A lower bound worked in full for HBF with F–B–H at 150°, (3e, 3o)

The model geometry is Cs, with these bond lengths in Å: B–F 1.30; B–H 1.22. Angle: H–B–F 121°. From there the angle F–B–H is set to 150°. H is the Coulomb Hamiltonian of 3 electrons in the 3 natural orbitals of a ²A′ CASSCF/def2-SVP solution, with 6 inner orbitals (6 a′) kept full.

Orbitals (Cs labels; main atomic weights; outer means beyond the valence shells):
1 (a″): F 2pπ
2 (a′): on B; B 2p 69%, B 2s 22%
3 (a″): partly outer F p

With E_pq = Σ_σ a†_pσ a_qσ, and leaving out the constant energy of the nuclei and inner orbitals, H = Σ h_pq E_pq + ½ Σ (pq|rs)(E_pq E_rs − δ_qr E_ps). The integrals below, rounded to whole millihartrees (mEh), define this finite model, whose lower bounds say nothing about the continuum. Those not related to them by permutation symmetry are zero.
h₁₁ = −1851, h₂₂ = −964, h₃₃ = −605, h₁₃ = 248
(11|11) = 824, (22|22) = 486, (33|33) = 608, (11|22) = 328, (11|33) = 679, (22|33) = 345
(12|12) = 5, (13|13) = 182, (23|23) = 13
(11|13) = −242, (12|23) = 3, (13|22) = 1, (13|33) = −173

Enclose its lowest doublet energy E by a trial state and a certificate short enough to check.

Energy bounds are rounded outwards (lower ones down, upper ones up), and floors on eigenvalues and the certificate's constant are rounded down. Gaps come from the printed energies.

The determinant Φ with occupations |210⟩ has E₀ = 2h₁₁ + h₂₂ + (11|11) + 2(11|22) − (12|12) = −3191. These orthogonal functions have its spin:
E₃₁²Φ/2, with coupling to Φ (13|13) = 182, lies −2h₁₁ + 2h₃₃ − (11|11) + (33|33) − 2(11|22) + 2(22|33) + (12|12) − (23|23) = 2302 above it
On Φ and these, H − E₀ has the lower triangle [0; 182, 2302]. The coefficients 1, −0.08 give E ≤ −3191 − 14.3872/1.0064 ≤ −3205.29. Full CI, which is numerically exact, gives E ≤ −3205.316, so the correlation energy E₀ − E is 14.316 mEh.

On 3 electrons, H is a sum over pairs of K = (h + h′)/2 + v, where h and h′ act on the pair's two electrons and v is their repulsion. A doublet has on average 1.5 singlet and 1.5 triplet pairs. Each costs at least K's lowest eigenvalue for its spin (the D condition). The normalized pair 11 has 2×(−1851)/2 + 824 = −1027.0, and 12 has (−1851 − 964)/2 + 328 ± 5. Here are K's blocks, as rounded lower triangles, each with a floor on its eigenvalues that was proved by exact elimination.
Singlet 11, 13, 22, 33: [−1027.0; −166.9, −367.0; 5.0, 4.2, −478.0; 182.0, −69.3, 13.0, 3.0] ≥ −1090.9
Singlet 12, 23: [−1074.5; 128.0, −426.5] ≥ −1098.9
Triplet 12, 23: [−1084.5; −122.0, −452.5] ≥ −1107.3
Triplet 13: −731.0
So E ≥ −1.5×1098.9 − 1.5×1107.3 = −3309.3, a gap of 726% of the correlation energy.

Holes give the Q condition. The full shell has the Fock elements F₁₁ = −1851 + 824 + 2×328 − 5 + 2×679 − 182 = 800, F₂₂ = −964 + 486 + 2×328 − 5 + 2×345 − 13 = 850, F₃₃ = −605 + 608 + 2×679 − 182 + 2×345 − 13 = 1856 and F₁₃ = −168, and the energy tr(h + F) = 86. Its 3 holes have −F for h and the same repulsion, and form 1.5 singlet and 1.5 triplet pairs.
Singlet 11, 13, 22, 33: [24.0; −223.4, −467.0; 5.0, 4.2, −364.0; 182.0, −125.9, 13.0, −1248.0] ≥ −1285.1
Singlet 12, 23: [−492.0; 88.0, −995.0] ≥ −1010.0
Triplet 12, 23: [−502.0; −82.0, −1021.0] ≥ −1033.7
Triplet 13: −831.0
So E ≥ 86 − 1.5×1285.1 − 1.5×1033.7 = −3392.2, a gap of 1305%.

Subtracting squares first does better. Let γ_pq = ⟨E_pq⟩ and Γ_pq,rs = Σ_στ ⟨a†_pσ a†_qτ a_sτ a_rσ⟩ = Γ_qp,sr = Γ_rs,pq in a real state, so that ⟨H⟩ = Σ h_pq γ_pq + ½ Σ (pr|qs) Γ_pq,rs. ‖B‖² is ⟨B†B⟩ summed over any spin components, P†_pq = a†_p↑a†_q↓ + a†_q↑a†_p↓ (one term if p = q), and σ_pq = a†_p σ a_q with Pauli's matrices.
s₁ = ‖E₁₃ + 0.75E₂₂ + 0.08E₃₁ − 0.75‖² = 0.5625 + 0.0064γ₁₁ − 0.5625γ₂₂ + γ₃₃ − 1.62γ₁₃ + 1.0064Γ₁₃,₃₁ + 0.5625Γ₂₂,₂₂ + 0.16Γ₁₁,₃₃ + 1.62Γ₁₂,₃₂
s₂ = ‖σ₁₁‖² = 3γ₁₁ − 3Γ₁₁,₁₁
s₃ = ‖P†₁₁ + 0.08P†₃₃‖² = 1.0064 − γ₁₁ − 0.0064γ₃₃ + 0.5Γ₁₁,₁₁ + 0.0032Γ₃₃,₃₃ + 0.08Γ₁₁,₃₃
s₄ = ‖σ₁₃ − 0.08σ₃₁ − 0.01σ₂₂‖² = 0.0192γ₁₁ + 0.0003γ₂₂ + 3γ₃₃ − 2.0128Γ₁₃,₁₃ − 1.0064Γ₁₃,₃₁ − 0.0003Γ₂₂,₂₂ + 0.48Γ₁₁,₃₃ + 0.0368Γ₁₂,₂₃ + 0.0184Γ₁₂,₃₂

In ⟨H⟩ − 304.4s₁ − 104.7s₂ − 860.9s₃ − 127.9s₄, these coefficients change:
constant: −0.5625×304.4 − 1.0064×860.9 ≥ −1037.64
γ₁₁: −1851 − 0.0064×304.4 − 3×104.7 + 860.9 − 0.0192×127.9 ≈ −1308.6
γ₂₂: −964 + 0.5625×304.4 − 0.0003×127.9 ≈ −792.81
γ₃₃: −605 − 304.4 + 0.0064×860.9 − 3×127.9 ≈ −1287.59
γ₁₃: 496 + 1.62×304.4 ≈ 989.13
Γ₁₁,₁₁: 412 + 3×104.7 − 0.5×860.9 = 295.65
Γ₁₃,₁₃: 679 + 2.0128×127.9 ≈ 936.44
Γ₁₃,₃₁: 182 − 1.0064×304.4 + 1.0064×127.9 ≈ 4.37
Γ₂₂,₂₂: 243 − 0.5625×304.4 + 0.0003×127.9 ≈ 71.81
Γ₃₃,₃₃: 304 − 0.0032×860.9 ≈ 301.25
Γ₁₁,₃₃: 182 − 0.16×304.4 − 0.08×860.9 − 0.48×127.9 ≈ 3.03
Γ₁₂,₂₃: 6 − 0.0368×127.9 ≈ 1.29
Γ₁₂,₃₂: 2 − 1.62×304.4 − 0.0184×127.9 ≈ −493.48
Sharing each, unrounded, among its equal moments gives new integrals, and a new K.
Singlet 11, 13, 22, 33: [−717.30; 7.47, −357.29; 5.00, 4.24, −649.19; 3.03, 105.05, 13.00, −685.10] ≥ −717.82
Singlet 12, 23: [−717.71; 1.19, −682.20] ≥ −717.75
Triplet 12, 23: [−727.71; 0.11, −708.20] ≥ −727.72
Triplet 13: at least −366.04
So E ≥ −1037.64 − 1.5×717.82 − 1.5×727.72 = −3205.95, a gap of 4.4%, and with the short trial state −3205.95 ≤ E ≤ −3205.29.

What each square buys, with the weights optimized afresh each time:
square | E ≥ with those up to it | E ≥ with all but it
s₁ | −3250.3 | −3301.1
s₂ | −3220.3 | −3237.9
s₃ | −3209.8 | −3216.0
s₄ | −3205.9 | −3209.8

A semidefinite program over all squares of aa, a†a† and a†a (DQG) certifies −3205.351 (a gap of 0.24%, in 0.01 s). Adding T1 and T2′, the sums of two squares of cubic operators whose three-electron terms cancel, gives −3205.317 (exact but for rounding).